Barta's bound for the Heisenberg model on a 12-site fragment of the square lattice

For 12 spins 1/2, H = Σ Sᵢ·Sⱼ over 15 bonds: 1–5, 2–3, 2–7, 3–4, 3–8, 4–5, 4–9, 5–6, 5–10, 6–11, 7–8, 8–9, 9–10, 10–11, 10–12. Bound the lowest energy E with total Sᶻ = 0, and the step from E to the lowest energy with Sᶻ = 1.

Bounds are rounded outwards (lower ones down, upper ones up) unless marked “about”. Errors and the step's range come from the printed bounds.

Rotating the sublattice {1,2,4,6,8,10} by π about z (Marshall) makes every exchange element −1/2, so E ≥ min Hψ/ψ for any ψ > 0 on the 924 configurations with 6 spins down. By Lieb–Mattis the ground state has spin (6 − 6)/2 = 0, so E is its energy. If a counts antiparallel bonds, ψ = 1 has Hψ/ψ = 3.75 − a. As a is at most 15 and averages 15×2×6×6/(12×11) = 90/11, −11.25 ≤ E ≤ −4.431.

Take ψ = tᵃ with t = 1.29. Exchanging an antiparallel bond's spins adds −½t^(the change in a) to the diagonal energy. The worst configuration at each a:
a | configurations | down spins of the worst | Hψ/ψ
15 | 2 | {1,2,4,6,8,10} | −3.75 − ½(2t⁻² + 4t⁻³ + 6t⁻⁴ + 2t⁻⁵ + t⁻⁶) ≥ −6.755
13 | 10 | {1,3,6,7,9,10} | −2.75 − ½(1 + 2t⁻¹ + 7t⁻² + 2t⁻³ + t⁻⁴) ≥ −6.775
12 | 20 | {3,5,6,7,9,10} | −2.25 − ½(2t + 2 + t⁻¹ + 3t⁻² + 2t⁻³ + 2t⁻⁴) ≥ −6.656
11 | 56 | {1,3,7,9,10,11} | −1.75 − ½(2t² + 2t + 1 + 3t⁻² + 2t⁻³ + t⁻⁴) ≥ −6.752
10 | 108 | {2,5,6,8,9,10} | −1.25 − ½(t² + 3t + 3 + 2t⁻¹ + t⁻²) ≥ −6.593
9 | 184 | {1,2,8,9,10,11} | −0.75 − ½(t⁴ + 2t² + 2t + 1 + 2t⁻¹ + t⁻²) ≥ −6.665
8 | 220 | {1,2,7,9,10,11} | −0.25 − ½(t³ + 3t² + 3t + 1) ≥ −6.255
7 | 178 | {1,7…11} | 0.25 − ½(2t⁴ + 3t² + 2t) ≥ −6.306
6 | 90 | {1,2,4,5,6,7} | 0.75 − ½(t⁶ + t³ + 2t² + t + 1) ≥ −5.437
5 | 42 | {1…6} | 1.25 − ½(t⁶ + 2t⁴ + 2t²) ≥ −5.488
4 | 12 | {2,3,6,7,8,11} | 1.75 − ½(4t⁴) ≥ −3.789
2 | 2 | {2,3,4,7,8,9} | 2.75 − ½(2t⁵) ≥ −0.823
So E ≥ −6.775. Raising t worsens the row a = 11, and lowering it a = 13. Numerically, those values of a hold 18% and 18% of the true state's weight.

For comparison, H is the sum of the stars of 1, 2, 3 and 4 bonds around {1,2,4,6,8,10}, with the minima −(1 + 2)/4, −(2 + 2)/4, −(3 + 2)/4 and −(4 + 2)/4, so E ≥ −0.75 − 2×1 − 2×1.25 − 1.5 = −6.75.

The eigenvector certifies −6.04737 ≤ E ≤ −6.04736. Barta's and Rayleigh's bounds, each optimized, with parameters counted after symmetry and errors relative to that upper end:
  tᵃ (1 parameter): −6.755 (12%) and −5.708 (5.6%)
  a factor per bond (10 parameters): −6.424 (6.2%) and −5.860 (3.1%)
  + pairs at distance 2 (20 parameters, 0.1 s): −6.273 (3.7%) and −5.975 (1.2%)
  + all pairs (30 parameters, 0.1 s): −6.196 (2.5%) and −6.0373 (0.17%)
Rayleigh's best t is about 1.448, and at its unrounded value Barta's bound is about −9.8.

With 5 spins down, such functions give [−5.901, −5.698]. So by them alone the singlet–triplet gap lies between −5.901 + 6.0373 = 0.1363 and −5.698 + 6.196 = 0.498. That sector's eigenvector certifies [−5.71077, −5.71076], and the two eigenvectors narrow the difference to [0.33659, 0.33661].